Three charges in a plane: a lower bound from the local energy, built term by term

Particles 1 and 2 move in the xy plane with masses 1 and 0.25 and charges −1 and −3, around a fixed particle 3 of charge 4. The distances of 1 and 2 from 3 are a and b, and from each other u. Throughout, ∇² stands for Σ∇ᵢ²/mᵢ and ∇f·∇g for Σ∇ᵢf·∇ᵢg/mᵢ, summed over the moving particles. E is the ground-state energy. In units with ħ = 1, in which the Coulomb energy of unit charges at unit distance is 1,
  H = −∇²/2 + V, with V = −4/a − 12/b + 3/u.
A large variational calculation gives E ≈ −82.4501 (computed), and the continuum starts at −72. The task is to prove a lower bound without a basis set.

The configurations are |a − b| ≤ u ≤ a + b. The cosines of the triangle's angles at 1, 2 and 3 are c₁ = (a² + u² − b²)/(2au), c₂ = (b² + u² − a²)/(2bu) and c = (a² + b² − u²)/(2ab). The lowest state is unique and has no nodes, so it is a function of a, b and u. With Δ = ∇²,
  |∇a|² = 1, |∇b|² = 4, |∇u|² = 5, ∇a·∇b = 0, ∇a·∇u = c₁, ∇b·∇u = 4c₂, Δa = 1/a, Δb = 4/b, Δu = 5/u.

The local energy of φ = exp(−S) is
  W = Hφ/φ = V + ΔS/2 − |∇S|²/2.
For any state ψ of this form, integration by parts gives ⟨ψ|H − W|ψ⟩ = ∫|∇ψ − ψ∇φ/φ|²/2 ≥ 0, so E ≥ inf W (Barta's inequality). Here S must be finite inside the region. It may have cusps, but no kink across a surface, which would add a delta function to W. W is concave in the coefficients of S, so optimizing them is a convex problem with one constraint for each configuration, and only a few constraints are active. Adding a multiple of f to S changes W at the rate Δf/2 − ∇S·∇f. It can raise the best bound by at most its coefficient times the sum of these rates, weighted by the active constraints' Lagrange multipliers. Limits are for ε → 0⁺. Where W diverges, the constraint is that its leading coefficient is not negative, and the rates are those of that coefficient. The rates use the printed coefficients. Multipliers and optimized values are only computed. The multipliers add up to 1, apart from those where W diverges, and negligible ones are left out. “Proved” means that W ≥ the bound, with its denominators cleared, was verified rigorously for all configurations by Bernstein subdivision. Proved bounds are rounded down, and the gaps and their percentages come from the bounds and E as printed.

Start with S = αa + βb + γu, for which
  W = (α − 8)/(2a) + 2(β − 6)/b + (5γ + 6)/(2u) − α²/2 − 2β² − 5γ²/2 − αγc₁ − 4βγc₂.
With γ = 0, β = 6 and α = 8, E ≥ −104 is proved, which leaves a gap of 22 to the computed E.
At the optimum, the active constraints are:
  (1) a = 0.2, b = 1/ε + 0.2, u = 1/ε (particle 2 far away, in line on the same side of 3): W → −α²/2 + αγ − 2β² − 4βγ − 5γ²/2 + 5α/2 − 20, multiplier 0.5
  (2) a = 1/ε + 0.2, b = 0.2, u = 1/ε (particle 1 far away, in line on the same side of 3): W → −α²/2 − αγ − 2β² + 4βγ − 5γ²/2 + 10β − 60, multiplier 0.5
  (3) a = ε, b = 0.2 + ε, u = 0.2 (particle 1 at 3, in line on the same side of 3): εW → α/2 − 4, multiplier 13
  (4) a = 0.2 + ε, b = ε, u = 0.2 (particle 2 at 3, in line on the same side of 3): εW → 2β − 12, multiplier 9.5
Constraint (1) lies on a = ℓ, b = 1/ε + ℓ, u = 1/ε for some ℓ, where
  W → (α − 8)/(2ℓ) − (α − γ)²/2 − 2(β + γ)².

Each new term comes from a scan of simple ones, with constants sized from the variational wave function. Every candidate in turn is added, with all the coefficients roughly optimized, and one is picked by how much of the gap it closes, with a penalty for a long Δf. The other candidates shown are sampled afterwards, favouring those that gain, but leaving out any that beat it or nearly tie. Pairs of the candidates shown are tried too, though some may be skipped. A pair is kept only if it looks clearly better than those tried that include the term picked and have no tiny coefficient. The search also tries dropping a term that it added earlier, or changing any constant in it. These tries are reported only when they are adopted.

Round 1. About 170 candidates are tried for a term δf, including these:
  f = ab/(a + b), Δf = (4a³ − b³)(a − b)/(ab(a + b)³).
  f = au/(0.5 + a + b + u), Δf = 5a/(u(0.5 + a + b + u)) + u/(a(0.5 + a + b + u)) + 2c₁/(0.5 + a + b + u) − a(15 + 2c₁ + 8c₂)/(0.5 + a + b + u)² − 4au/(b(0.5 + a + b + u)²) − u(3 + 2c₁)/(0.5 + a + b + u)² + 4au(5 + c₁ + 4c₂)/(0.5 + a + b + u)³.
  f = bu/(0.2 + b + u), Δf = 5b/(u(0.2 + b + u)) + 4u/(b(0.2 + b + u)) + 8c₂/(0.2 + b + u) − b(15 + 8c₂)/(0.2 + b + u)² − 4u(3 + 2c₂)/(0.2 + b + u)² + 2bu(9 + 8c₂)/(0.2 + b + u)³.
  f = b²/(a + u), Δf = 16/(a + u) − b²/(a(a + u)²) − 5b²/(u(a + u)²) − 16bc₂/(a + u)² + 4b²(3 + c₁)/(a + u)³.
  f = ab/(a + b + u), Δf = (4a⁴ − 8a³b + 4a³u − 2ab³ + b⁴ + b³u)/(abu(a + b + u)²).
With all the coefficients optimized again:
  f | rates at (1), (2), (3), (4) | weighted sum | best δ | bound
  ab/(a + b) | −5.5, −14, 0.5, 2 | 16 | 0.42 | −101.0
  au/(0.5 + a + b + u) | −2.8, 5.5, 0.11, −0.099 | 1.8 | no gain (meaning under about 1% of what is left to gain)
  bu/(0.2 + b + u) | −10, −14, 0, 1 | −2.5 | no gain
  b²/(a + u) | −27, 0, −0.5, 0 | −20 | −0.53 | −100.4
  ab/(a + b + u) | −2.8, −7, 0.25, 1 | 7.9 | 0.96 | −100.6
Keep b²/(a + u), so that S = αa + βb + γu + δb²/(a + u).
With δ = −0.5, γ = 0, β = 6 and α = 7.6, E ≥ −100.9 is proved, which leaves a gap of 18.
At the optimum, the active constraints are:
  (1) a = 1/ε² + 1/ε, b = 1/ε, u = 1/ε² (both far away, in line on the same side of 3): W → −α²/2 − αγ − 2β² + 4βγ − 5γ²/2, multiplier 0.6
  (2) a = 1/ε², b = 1/ε, u = 1/ε² + 1/ε (both far away, in line on opposite sides of 3): W → −α²/2 − αγ − 2β² − 4βγ − 5γ²/2, multiplier 0.4
  (3) a = 1/ε + ε, b = ε, u = 1/ε (particle 2 at 3, particle 1 far away, in line on the same side of 3): εW → 2β − 12, multiplier 11
  (4) a = 0.085ε, b = ε, u = 1.085ε (both at 3, in line on opposite sides of 3): the coefficient of 1/ε in W, multiplier 1.3

Round 2. About 170 candidates are tried for a term ηf, including these:
  f = 1/(0.5 + a + u), Δf = −1/(a(0.5 + a + u)²) − 5/(u(0.5 + a + u)²) + 4(3 + c₁)/(0.5 + a + u)³.
  f = b(u − a)/(0.2 + a + u).
  f = bu/(a + b + u), Δf = −(4a⁴ − 8a²b² + 8a²bu − 8a²u² − 5ab³ − 4au³ − b⁴ + 2b³u)/(abu(a + b + u)²).
  f = 1/(0.1 + a + b), Δf = −1/(a(0.1 + a + b)²) − 4/(b(0.1 + a + b)²) + 10/(0.1 + a + b)³.
  f = 1/(1 + a + b), Δf = −1/(a(1 + a + b)²) − 4/(b(1 + a + b)²) + 10/(1 + a + b)³.
With all the coefficients optimized again:
  f | rates at (1), (2), (3), (4) | weighted sum | best η | bound
  1/(0.5 + a + u) | 0, 0, 0, −33 | −43 | −0.048 | −99.1
  b(u − a)/(0.2 + a + u) | 0, 0, 0, 0 | 0 | no gain
  bu/(a + b + u) | −12, −12, 1, −0.29 | −1.4 | −0.68 | −99.4
  1/(0.1 + a + b) | 0, 0, 0, −790 | −1000 | −0.011 | −98.9
  1/(1 + a + b) | 0, 0, 0, −7.9 | −10 | −0.39 | −97.9
Keep 1/(1 + a + b), so that S = αa + βb + γu + δb²/(a + u) + η/(1 + a + b).
With η = −0.4, δ = −0.8, γ = 0, β = 6 and α = 7.2, E ≥ −98 is proved, which leaves a gap of 16.
At the optimum, the active constraints are:
  (1) a = 1/ε + 0.1, b = 0.1, u = 1/ε (particle 1 far away, in line on the same side of 3): W → −α²/2 − αγ − 2β² + 4βγ − 5γ²/2 + 20β − 120, multiplier 0.55
  (2) a = 0.02, b = 0.16, u = 0.18 (in line on opposite sides of 3): multiplier 0.3
  (3) a = 0.7, b = 0.1, u = 0.8 (in line on opposite sides of 3): multiplier 0.15
  (4) a = 1/ε + ε, b = ε, u = 1/ε (particle 2 at 3, particle 1 far away, in line on the same side of 3): εW → 2β − 12, multiplier 2.8
Constraint (1) lies on a = 1/ε + ℓ, b = ℓ, u = 1/ε for some ℓ, where
  W → 2(β − 6)/ℓ − (α + γ)²/2 − 2(β − γ)².

Round 3. About 170 candidates are tried for a term ζf, including these:
  f = (u − a)/(0.05 + b), Δf = −1/(a(0.05 + b)) + 5/(u(0.05 + b)) − 4(u − a)/(b(0.05 + b)²) − 8c₂/(0.05 + b)² + 8(u − a)/(0.05 + b)³.
  f = a²/(0.2 + a + b + u), Δf = 4/(0.2 + a + b + u) − 4a²/(b(0.2 + a + b + u)²) − 5a²/(u(0.2 + a + b + u)²) − a(5 + 4c₁)/(0.2 + a + b + u)² + 4a²(5 + c₁ + 4c₂)/(0.2 + a + b + u)³.
  f = (u − a)/(0.2 + a + u), Δf = −1/(a(0.2 + a + u)) + 5/(u(0.2 + a + u)) − (u − a)/(a(0.2 + a + u)²) − 5(u − a)/(u(0.2 + a + u)²) − 8/(0.2 + a + u)² + 4(3 + c₁)(u − a)/(0.2 + a + u)³.
  f = (u − a)³/(0.05 + b)², Δf = −3(u − a)²/(a(0.05 + b)²) + 15(u − a)²/(u(0.05 + b)²) + 12(3 − c₁)(u − a)/(0.05 + b)² − 8(u − a)³/(b(0.05 + b)³) − 48c₂(u − a)²/(0.05 + b)³ + 24(u − a)³/(0.05 + b)⁴.
  f = au/(a + b + u), Δf = (4a⁴ + 5a³b − 8a³u + 2a²b² − 2ab²u − b⁴ + 2b²u² + bu³)/(abu(a + b + u)²).
  f = ab/(0.5 + a + b + u), Δf = 4a/(b(0.5 + a + b + u)) + b/(a(0.5 + a + b + u)) − 4a(3 + 2c₂)/(0.5 + a + b + u)² − 5ab/(u(0.5 + a + b + u)²) − b(3 + 2c₁)/(0.5 + a + b + u)² + 4ab(5 + c₁ + 4c₂)/(0.5 + a + b + u)³.
  f = (u − a)/(0.2 + b), Δf = −1/(a(0.2 + b)) + 5/(u(0.2 + b)) − 4(u − a)/(b(0.2 + b)²) − 8c₂/(0.2 + b)² + 8(u − a)/(0.2 + b)³.
With all the coefficients optimized again:
  f | rates at (1), (2), (3), (4) | weighted sum | best ζ | bound
  (u − a)/(0.05 + b) | 200, −140, −190, 0 | 40 | no gain
  a²/(0.2 + a + b + u) | −8.6, 2.8, 2.1, −0.5 | −5.0 | −3.5 | −91.9
  (u − a)/(0.2 + a + u) | 0, −88, −13, 0 | −28 | −0.028 | −97.4
  (u − a)³/(0.05 + b)² | 24, −47, −21, 0 | −4.1 | no gain
  au/(a + b + u) | 3.4, 7.6, −7.2, −0.5 | 1.7 | 2.3 | −94.9
  ab/(0.5 + a + b + u) | −2, 2.3, −2.2, 1 | 2.1 | 1.9 | −96.4
  (u − a)/(0.2 + b) | 105, −97.5, −97.3, 0 | 14 | no gain
Keep a²/(0.2 + a + b + u), so that S = αa + βb + γu + δb²/(a + u) + η/(1 + a + b) + ζa²/(0.2 + a + b + u).
With ζ = −3.4, η = −0.8, δ = 0.02, γ = −0.73, β = 5.21 and α = 8.02, E ≥ −92.1 is proved, which leaves a gap of 9.6.
At the optimum, the active constraints are:
  (1) a = 0.27, b = 0.074, u = 0.25 (67° apart as seen from 3): multiplier 0.71
  (2) a = 1/ε², b = 1/ε, u = 1/ε² + 1/ε (both far away, in line on opposite sides of 3): W → −α²/2 − αγ − αζ/2 − 2β² − 4βγ + 2βζ − 5γ²/2 + 3γζ/2 − 5ζ²/8, multiplier 0.2
  (3) a = 0.045, b = 0.199, u = 0.154 (in line on the same side of 3): multiplier 0.08
  (4) a = 5, b = 0.02, u = 5.02 (in line on opposite sides of 3): multiplier 0.01
  (5) a = ε, b = 1/ε + ε, u = 1/ε (particle 1 at 3, particle 2 far away, in line on the same side of 3): εW → α/2 − δ/2 − 4, multiplier 8.3
  (6) a = 0.02 + ε, b = ε, u = 0.02 (particle 2 at 3, in line on the same side of 3): εW → 2β − ζ/72 − 5000η/2601 − 12, multiplier 1.4

Round 4. The term b²/(a + u) now adds little, as the others alone can reach −92.0.
Drop it, so that S = αa + βb + γu + η/(1 + a + b) + ζa²/(0.2 + a + b + u).
With ζ = −3.4, η = −0.8, γ = −0.72, β = 5.21 and α = 8, E ≥ −92.3 is proved, which leaves a gap of 9.8.
At the optimum, the active constraints are:
  (1) a = 0.25, b = 0.07, u = 0.232 (67° apart as seen from 3): multiplier 0.775
  (2) a = 1/ε², b = 1/ε, u = 1/ε² + 1/ε (both far away, in line on opposite sides of 3): W → −α²/2 − αγ − αζ/2 − 2β² − 4βγ + 2βζ − 5γ²/2 + 3γζ/2 − 5ζ²/8, multiplier 0.22
  (3) a = 5, b = 0.02, u = 5.02 (in line on opposite sides of 3): multiplier 0.005
  (4) a = ε, b = 1/ε + ε, u = 1/ε (particle 1 at 3, particle 2 far away, in line on the same side of 3): εW → α/2 − 4, multiplier 9.2
  (5) a = 0.02 + ε, b = ε, u = 0.02 (particle 2 at 3, in line on the same side of 3): εW → 2β − ζ/72 − 5000η/2601 − 12, multiplier 0.89

Round 5. About 170 candidates are tried for a term δf, including these:
  f = (u − a)³/(0.5 + b)², Δf = −3(u − a)²/(a(0.5 + b)²) + 15(u − a)²/(u(0.5 + b)²) + 12(3 − c₁)(u − a)/(0.5 + b)² − 8(u − a)³/(b(0.5 + b)³) − 48c₂(u − a)²/(0.5 + b)³ + 24(u − a)³/(0.5 + b)⁴.
  f = u²/(0.3 + a + b)², Δf = 20/(0.3 + a + b)² − 2u²/(a(0.3 + a + b)³) − 8u²/(b(0.3 + a + b)³) − 8u(c₁ + 4c₂)/(0.3 + a + b)³ + 30u²/(0.3 + a + b)⁴.
  f = u(a − b)/(0.1 + a + b).
  f = (u − a)³/(0.2 + b)², Δf = −3(u − a)²/(a(0.2 + b)²) + 15(u − a)²/(u(0.2 + b)²) + 12(3 − c₁)(u − a)/(0.2 + b)² − 8(u − a)³/(b(0.2 + b)³) − 48c₂(u − a)²/(0.2 + b)³ + 24(u − a)³/(0.2 + b)⁴.
  f = b(u − a)/(0.2 + a + u).
  f = 1/(0.2 + a + u), Δf = −1/(a(0.2 + a + u)²) − 5/(u(0.2 + a + u)²) + 4(3 + c₁)/(0.2 + a + u)³.
With all the coefficients optimized again:
  f | rates at (1), (2), (3), (4), (5) | weighted sum | best δ | bound
  (u − a)³/(0.5 + b)² | −0.63, −25, 0.70, −1.5, 0 | −20 | −0.060 | −91.3
  u²/(0.3 + a + b)² | 27, 0, −34, 0, −0.049 | 21 | 0.098 | −90.3
  u(a − b)/(0.1 + a + b) | 8.8, 19, −170, 1, −0.39 | 19 | 0.040 | −91.4
  (u − a)³/(0.2 + b)² | −2.8, −25, 3.4, −1.5, 0 | −21 | −0.043 | −91.4
  b(u − a)/(0.2 + a + u) | −0.074, 0, 0.49, −1, 0 | −9.3 | −0.10 | −91.1
  1/(0.2 + a + u) | 15, 0, 0.34, 0, 0 | 12 | 0.010 | −91.9
Keep u²/(0.3 + a + b)², so that S = αa + βb + γu + η/(1 + a + b) + ζa²/(0.2 + a + b + u) + δu²/(0.3 + a + b)².
With δ = 0.1, ζ = −3.3, η = −0.72, γ = −0.83, β = 5.3 and α = 8.02, E ≥ −90.5 is proved, which leaves a gap of 8.0.

So far, S = 8.02a + 5.3b − 0.83u − 0.72/(1 + a + b) − 3.3a²/(0.2 + a + b + u) + 0.1u²/(0.3 + a + b)²
gives E ≥ −90.5. The gap is 37% of the first one, and 77% of the binding energy. Optimized, all the terms give −90.3, and leaving out one that was added earlier would give:
  without 1/(1 + a + b): −104
  without a²/(0.2 + a + b + u): −104

The search went further. Those steps are left out, as each gained little or was not proved, but they did lead to a better bound. The best one proved is E ≥ −90.2, which leaves a gap of 7.7, and comes from
  S = 7.9a + 5.25b − u − 0.95/(1 + a + b) − 4a²/(0.2 + a + b + u) + 0.17u²/(0.3 + a + b)² + 0.02 ln(0.1 + a − b + u).